Lehmann's bounds on three ¹A₁ levels of He₂H₃⁵⁺ (centred tetrahedron, R = 1.5 bohr)

Two electrons move in the continuum around fixed nuclei: He(1), He(2), H(2) and H(3) form a regular tetrahedron, at a distance R from H(1) at its centre, where R = 1.5. In atomic units Ĥ = h₁ + h₂ + 1/r₁₂, with h = −∇²/2 − 1/r_H(1) − 2/r_He(1) − 2/r_He(2) − 1/r_H(2) − 1/r_H(3). Energies omit the nuclear repulsion, 2·1/1.5 + 2·2/1.5 + 1/2.4495 + 4·2/2.4495 + 4/2.4495 ≈ 9.307. The point group is C2v, with H(1) at (0, 0, −0.25), He(1) at (1.22, 0, 0.62) and H(2) at (0, −1.22, −1.11) and the others placed by symmetry. In the sector ¹A₁ (totally symmetric), the levels are E₀ ≤ E₁ ≤ …, with each multiplet counted once. Enclose the lowest few together.

Energy bounds are rounded outwards (lower ones and ρ down, upper ones up), and certified gaps are rounded up. Heights above E₀ and their percentages come from the printed bounds.

The states of h below −1.21 are counted by the eigenvalues above 1 of its Birman–Schwinger kernel. Expanding that in 1925 Sturmians, with a bound on the rest, shows that eigenvalue number 27 is at most 0.979, so there are only 26: 11×a₁ + 6×b₁ + 6×b₂ + 3×a₂. Gaussian orbitals |i⟩ approximate those, and 3×b₁ + 4×a₁ + b₂ + a₂ more allow for correlation. Bounds on their residuals prove h ≥ Σ eᵢ|i⟩⟨i| − 1.21(1 − P), where P projects on all 35. These are the main ones used below, with their radius about the centre of charge, their mean inverse distance from each kind of centre (which shows where they sit) and their e:

orbital | √⟨r²⟩ | ⟨1/r_H(1)⟩ | ⟨1/r_He(1)⟩ | ⟨1/r_H(2)⟩ | e
1a₁ | 1.26 | 1.04 | 1.01 | 0.51 | −4.668
1b₁ | 1.51 | 0.69 | 1.27 | 0.42 | −4.218
2a₁ | 1.48 | 1.06 | 0.79 | 0.68 | −3.558
3a₁ | 1.8 | 0.83 | 0.65 | 0.55 | −2.694
4a₁ | 2.1 | 0.64 | 0.55 | 0.50 | −2.406
5a₁ | 2.3 | 0.53 | 0.45 | 0.50 | −2.063

Without repulsion a configuration has its bare energy, the sum of its e. A state with an electron outside P is only known to lie above −4.668 − 1.21 = −5.878, a ceiling on every bound from these orbitals. Bazley's projection restores part of the repulsion: by Cauchy–Schwarz, 1/r₁₂ is at least the operator that is (Q r₁₂ Q)⁻¹ on a set Q of configurations and 0 elsewhere, so that replacement lowers every level.

Alone in Q, a configuration is lifted by 1/⟨r₁₂⟩, which is less than its true ⟨1/r₁₂⟩, while the others stay at their bare energies. The lowest few are:

sector | configuration | bare | ⟨r₁₂⟩ | bare + 1/⟨r₁₂⟩ | ⟨1/r₁₂⟩
¹A₁ | (1a₁)² | −4.668 − 4.668 = −9.336 | 1.583 | −8.70 | 0.843
¹A₁ | (1b₁)² | −4.218 − 4.218 = −8.436 | 1.770 | −7.87 | 0.890
¹A₁ | 1a₁ 2a₁ | −4.668 − 3.558 = −8.226 | 1.648 | −7.62 | 0.856
¹A₁ | 1a₁ 3a₁ | −4.668 − 2.694 = −7.362 | 1.981 | −6.86 | 0.741
¹A₁ | (2a₁)² | −3.558 − 3.558 = −7.116 | 1.884 | −6.59 | 0.726
¹A₁ | 1a₁ 4a₁ | −4.668 − 2.406 = −7.074 | 2.191 | −6.62 | 0.599
¹A₁ | 1a₁ 5a₁ | −4.668 − 2.063 = −6.731 | 2.465 | −6.33 | 0.494

That projection supplies a ρ ≤ Eₙ. Take the lowest n Ritz functions ψ of K correlated Gaussians, with upper bounds λ and residuals r = (Ĥ − λ)ψ. If their matrix of (Ĥ − x)(Ĥ − ρ) has k negative eigenvalues, then at least k levels lie between x and ρ, so Eₙ₋ₖ > x. That is Lehmann's bound. Even with half its kinetic energy, h is certified to stay above −7.6. So with T the electrons' kinetic energy and any s > 0, Ĥ + c ≥ (T + s)/2 for c = 15.2 + s/2. Dividing the product by Ĥ + c gives a weighted bound, in which (ρ + c)μ takes the place of ‖r‖² when x is near λ, for a certified μ ≥ 2⟨r|(T + s)⁻¹|r⟩. For comparison, "one by one" estimates the gap from applying that to single functions from the top down, each taking as its ρ the better of the result for the level above and Bazley's bound on it.

¹A₁ has 15·16/2 (a₁⊗a₁) + 9·10/2 (b₁⊗b₁) + 7·8/2 (b₂⊗b₂) + 4·5/2 (a₂⊗a₂) = 203 configurations. With Q made from the lowest orbitals:

orbitals | size of Q | E₀ ≥ | E₁ ≥ | E₂ ≥ | E₃ ≥
1 | 1 | −8.705 | −8.436 | −8.226 | −7.362
2 | 2 | −8.687 | −8.226 | −7.773 | −7.362
3 | 4 | −8.681 | −7.824 | −7.471 | −7.362
4 | 5 | −8.678 | −7.822 | −7.469 | −7.362
6 | 12 | −8.659 | −7.805 | −7.460 | −6.785
9 | 17 | −8.657 | −7.803 | −7.446 | −6.784
13 | 38 | −8.653 | −7.792 | −7.424 | −6.772
26 | 114 | −8.649 | −7.787 | −7.415 | −6.754
30 | 154 | −8.644 | −7.777 | −7.396 | −6.740
35 | 203 | −8.639 | −7.769 | −7.376 | −6.736

Take n = 3, ρ = −6.736, s = 5 and c = 17.7. In brackets is each Ritz value's gap to its weighted lower bound, with both rounded outwards:

K | λ₀ | λ₁ | λ₂ | seconds
6 | −8.484 (2.075) | −7.611 (1.996) | −7.157 (2.295) | 0.5
12 | −8.578 (0.387) | −7.692 (0.982) | −7.250 (1.235) | 1
24 | −8.604 (0.117) | −7.724 (0.295) | −7.285 (0.520) | 2.7
48 | −8.612 (0.026) | −7.735 (0.059) | −7.299 (0.119) | 9.5
96 | −8.6142 (0.0048) | −7.737 (0.012) | −7.302 (0.026) | 32
192 | −8.61459 (0.00062) | −7.7380 (0.0015) | −7.3033 (0.0041) | 120

At K = 192, the certified gaps compare with the estimates from the matrix's diagonal alone:

level | ‖r‖²/(ρ − λ) | unweighted gap | μ(ρ + c)/(ρ − λ) | weighted gap | one by one
E₀ | 0.312/1.87859 ≈ 0.17 | 0.18 | 0.000105·10.964/1.87859 ≈ 0.00061 | 0.00062 | 0.0012
E₁ | 0.373/1.0020 ≈ 0.37 | 0.41 | 0.000129·10.964/1.0020 ≈ 0.0014 | 0.0015 | 0.0031
E₂ | 0.328/0.5673 ≈ 0.58 | 0.55 | 0.000207·10.964/0.5673 ≈ 0.0040 | 0.0041 | 0.0040

level | leading configurations (uncertified) | best enclosure | height above E₀
E₀ | (1a₁)² 91%, (1b₁)² 7% | [−8.61521, −8.61459] | —
E₁ | (1b₁)² 54%, 1a₁ 2a₁ 37% | [−7.7395, −7.7380] | [0.87509, 0.87721] (±0.12%)
E₂ | 1a₁ 2a₁ 55%, (1b₁)² 32% | [−7.3074, −7.3033] | [1.30719, 1.31191] (±0.18%)